Casimir bounds for a Heisenberg magnet on a tree of five sites

Site i has spin sᵢ and spin vector Sᵢ (ħ = 1). Enclose the lowest eigenvalue E₀ of
  (a) H = S₁·S₂ + S₂·S₃ + 2S₂·S₄ + S₄·S₅, with spin 1 on sites 1, 2, 3 and 5; 1/2 on site 4
  (b) H = S₁·S₂ + S₂·S₃ + S₂·S₄ + S₄·S₅, with spin 1/2 on sites 1, 2, 3 and 5; 1 on site 4
  (c) H = S₁·S₂ + S₂·S₃ + 2S₂·S₄ + 2S₄·S₅, with spin 1/2 on sites 1 and 3; 3/2 on sites 2, 4 and 5
  (d) H = 3S₁·S₂ + 3S₂·S₃ + 3S₂·S₄ + 4S₄·S₅, with all spins 1/2

Bounds are rounded outwards (lower ones down, upper ones up). Percentages come from the rounded numbers as printed.

(a) Giving each term its own lowest eigenvalue, E₀ ≥ −7. Larger blocks can do better, and the addition of angular momenta solves some of them.

If the spins of two groups of sites add up to p ≥ q, the scalar product of their spin vectors is at least −q(p + 1). Allowing stars (a site with some of its neighbours), write H as the sum of the left sides in
  S₂·(S₁ + S₃ + S₄) ≥ −1·(7/2) = −7/2
  S₄·(S₂ + S₅) ≥ −(1/2)·3 = −3/2
The shared terms add up: 1 + 1 = 2 for S₂·S₄. So E₀ ≥ −5.

For an upper bound, take the state with
  S₂ + S₅ (spin 2) and S₁ + S₃ + S₄ (spin 5/2) coupled to spin 1/2 up, with scalar product −7 and ⟨S₁ᶻ⟩ = ⟨S₃ᶻ⟩ = 7/15, ⟨S₂ᶻ⟩ = ⟨S₅ᶻ⟩ = −1/3, ⟨S₄ᶻ⟩ = 7/30
In a group of sites at its largest spin p, Sᵢ acts as sᵢ/p times the group's spin, and an inner bond gives sᵢsⱼ. The moments follow from a rule: if spins p and q are coupled to total spin S with Sᶻ = S, the first has the mean z component [S(S+1) + p(p+1) − q(q+1)]/(2S + 2). This gives ⟨H⟩ = −7/5 − 7/5 + 2·(−7/10) − 7/10 = −49/10 = −4.9.

Hence −5 ≤ E₀ ≤ −4.9, a gap of 2.0% of the trial energy's depth below the spectrum's mean (at 0). Numerically (uncertified) E₀ ≈ −4.9677, so the upper bound has 68% of the slack.

(b) Term by term, E₀ ≥ −7/2.

Allowing stars, write H as the sum of the left sides in
  S₄·S₅ ≥ −(1/2)·2 = −1
  S₂·(S₁ + S₃ + S₄) ≥ −3/2
So E₀ ≥ −5/2 = −2.5.

For an upper bound, take the state with
  S₂ + S₅ (spin 1) and S₁ + S₃ + S₄ (spin 2) coupled to spin 1 up, with scalar product −3 and ⟨S₁ᶻ⟩ = ⟨S₃ᶻ⟩ = 3/8, ⟨S₂ᶻ⟩ = ⟨S₅ᶻ⟩ = −1/4, ⟨S₄ᶻ⟩ = 3/4
This gives ⟨H⟩ = −3/8 − 3/8 − 3/4 − 3/4 = −9/4 = −2.25.

Hence −2.5 ≤ E₀ ≤ −2.25, a gap of 11% of the trial energy's depth below the spectrum's mean (at 0). Numerically E₀ ≈ −2.4298, so the upper bound has 72% of the slack.

(c) Term by term, E₀ ≥ −35/2.

Allowing stars, write H as the sum of the left sides in
  S₂·(S₁ + S₃) ≥ −1·(5/2) = −5/2
  2S₄·(S₂ + S₅) ≥ −2·(3/2)·4 = −12
So E₀ ≥ −29/2 = −14.5.

For an upper bound, take the state with
  S₂ + S₅ (spin 3) and S₁ + S₃ + S₄ (spin 5/2) coupled to spin 1/2 up, with scalar product −10 and ⟨S₁ᶻ⟩ = ⟨S₃ᶻ⟩ = −1/6, ⟨S₂ᶻ⟩ = ⟨S₅ᶻ⟩ = 2/3, ⟨S₄ᶻ⟩ = −1/2
This gives ⟨H⟩ = −1 − 1 + 2·(−3) + 2·(−3) = −14.

Hence −14.5 ≤ E₀ ≤ −14, a gap of 3.6% of the trial energy's depth below the spectrum's mean (at 0). Numerically E₀ ≈ −14.1274, so the lower bound has 75% of the slack.

(d) Term by term, E₀ ≥ −39/4.

Allowing stars, write H as the sum of the left sides in
  4S₄·S₅ ≥ −4·(1/2)·(3/2) = −3
  3S₂·(S₁ + S₃ + S₄) ≥ −3·(1/2)·(5/2) = −15/4
So E₀ ≥ −27/4 = −6.75.

For an upper bound, take −3a + 3b + c, where a = (1,2)(4,5), b = (2,3)(4,5), c = (1,5)(2,4) are products of singlets (↑↓ − ↓↑)/√2, with the free spin up. Between two of them, Sᵢ·Sⱼ is −3/4 or 3/4 times the overlap if their bonds link i to j in an odd or even number of steps, and otherwise 0. So
  ⟨a|H|a⟩ = (3/4)(−3 − 4) = −21/4
  ⟨a|b⟩ = −1/2, ⟨a|H|b⟩ = (−3/8)(−3 − 3 − 4) = 15/4
  ⟨a|c⟩ = −1/2, ⟨a|H|c⟩ = (−3/8)(−3 − 3 − 4) = 15/4
  ⟨b|H|b⟩ = (3/4)(−3 − 4) = −21/4
  ⟨b|c⟩ = 1/4, ⟨b|H|c⟩ = (3/16)(−3 − 3 − 3 − 4) = −39/16
  ⟨c|H|c⟩ = (3/4)(−3) = −9/4
and ⟨H⟩ = [9·(−21/4) − 18·(15/4) − 6·(15/4) + 9·(−21/4) + 6·(−39/16) − 9/4]/[9 − 18·(−1/2) − 6·(−1/2) + 9 + 6·(1/4) + 1] = −1611/260 ≤ −6.1961.

Hence −6.75 ≤ E₀ ≤ −6.1961, a gap of 8.9% of the trial energy's depth below the spectrum's mean (at 0). Numerically E₀ ≈ −6.2636, so the lower bound has 88% of the slack.